Sums of squares for a spin-½ chain with XXZ, ZYY and XX terms

Each site n ∈ ℤ has a spin ½, with Pauli matrices Xₙ, Yₙ, Zₙ, and

H = Σₙ [−XₙXₙ₊₁Zₙ₊₂ + 2 ZₙYₙ₊₁Yₙ₊₂ + 0.5 XₙXₙ₊₁].

Bound the ground-state energy per site, e, by writing H as a constant plus squares.

Bounds are rounded outwards (lower ones down, upper ones up). Gaps come from the printed numbers.

Term by term, e ≥ −3.5. Anticommuting terms do better, with a term shared among its translates where that helps: (−0.5X₁X₂Z₃ − 0.5X₂X₃Z₄ + 0.5X₃X₄)² = 0.75 and ((2/3)Z₁Y₂Y₃ + (2/3)Z₂Y₃Y₄ + (2/3)Z₃Y₄Y₅)² = 4/3, so e ≥ −√0.75 − √(4/3) ≥ −2.021.

A square A†A has a nonnegative mean, and a Pauli string's lies in [−1, 1]. Write ≃ for equality once summed over translates.
A = 11 + Z₃ + 5X₃X₄ − 5X₁X₂Z₃ + 6Z₁Y₂Y₃ − 4X₃X₄Z₅ has A†A = 224 + 22Z₃ − 40Z₅ − 10X₁X₂ + 110X₃X₄ − 110X₁X₂Z₃ + 132Z₁Y₂Y₃ − 88X₃X₄Z₅ ≃ 224 − 18Z₁ + 100X₁X₂ − 198X₁X₂Z₃ + 132Z₁Y₂Y₃.
B = 12 + 2Z₃ − Y₂Y₃ + 6Z₁Y₂Y₃ + 7Z₂Y₃Y₄ + 6Z₃Y₄Y₅ has B†B = 270 − 12Z₁ + 48Z₃ − 24Y₂Y₃ + 24Y₄Y₅ + 144Z₁Y₂Y₃ + 168Z₂Y₃Y₄ + 144Z₃Y₄Y₅ ≃ 270 + 36Z₁ + 456Z₁Y₂Y₃.
The summand of H is then ≃ 0.005 A†A + 0.00294 B†B − 1.9138 − 0.01584 Z₁ − 0.01 X₁X₂Z₃ − 0.00064 Z₁Y₂Y₃, so e ≥ −1.9138 − 0.01584 − 0.01 − 0.00064 = −1.94028.

Matrix-product states of bond dimension χ give e ≤ −1.527 (χ = 2), −1.677 (χ = 4) and −1.686 (χ = 8 to 32). From its unrounded means, the best has ⟨A†A⟩ = 25.3 and ⟨B†B⟩ = 33. With their weights these contribute 0.127 + 0.097 = 0.224 to its excess of about 0.254 over −1.94028, and the leftover strings the rest. The best product state found has −0.803, which puts the correlation energy at about 0.883. Gaps to −1.686 below are fractions of that.

A semidefinite program finds the best squares built from all strings, of limited length, in a window of sites, with leftover terms of H bounded by their size:

most factors | most sites spanned | window | strings | e ≥ | gap | time
1 | 1 | 4 | 13 | −3.5 | 205% | 0.02 s
1 | 1 | 12 | 37 | −3.5 | 205% | 0.02 s
2 | 2 | 4 | 40 | −2.234 | 62% | 0.03 s
2 | 2 | 10 | 112 | −2.200 | 58% | 0.1 s
2 | 3 | 6 | 100 | −1.961 | 31% | 0.1 s
3 | 3 | 4 | 112 | −2.180 | 56% | 0.07 s
3 | 3 | 6 | 208 | −1.768 | 9.3% | 0.6 s
2 | 3 | 10 | 184 | −1.933 | 28% | 0.4 s
3 | 3 | 8 | 304 | −1.747 | 6.9% | 3 s
3 | 4 | 6 | 397 | −1.736 | 5.7% | 3 s

So −1.736 ≤ e ≤ −1.686. The lower bound comes from the row (3, 4, 6), by a separate certificate that is not printed.

uncertified mean | best row's optimum | trial state
XₙXₙ₊₁Zₙ₊₂ | 0.431 | 0.446
ZₙYₙ₊₁Yₙ₊₂ | −0.519 | −0.482
XₙXₙ₊₁ | −0.532 | −0.552
Zₙ | −0.355 | −0.474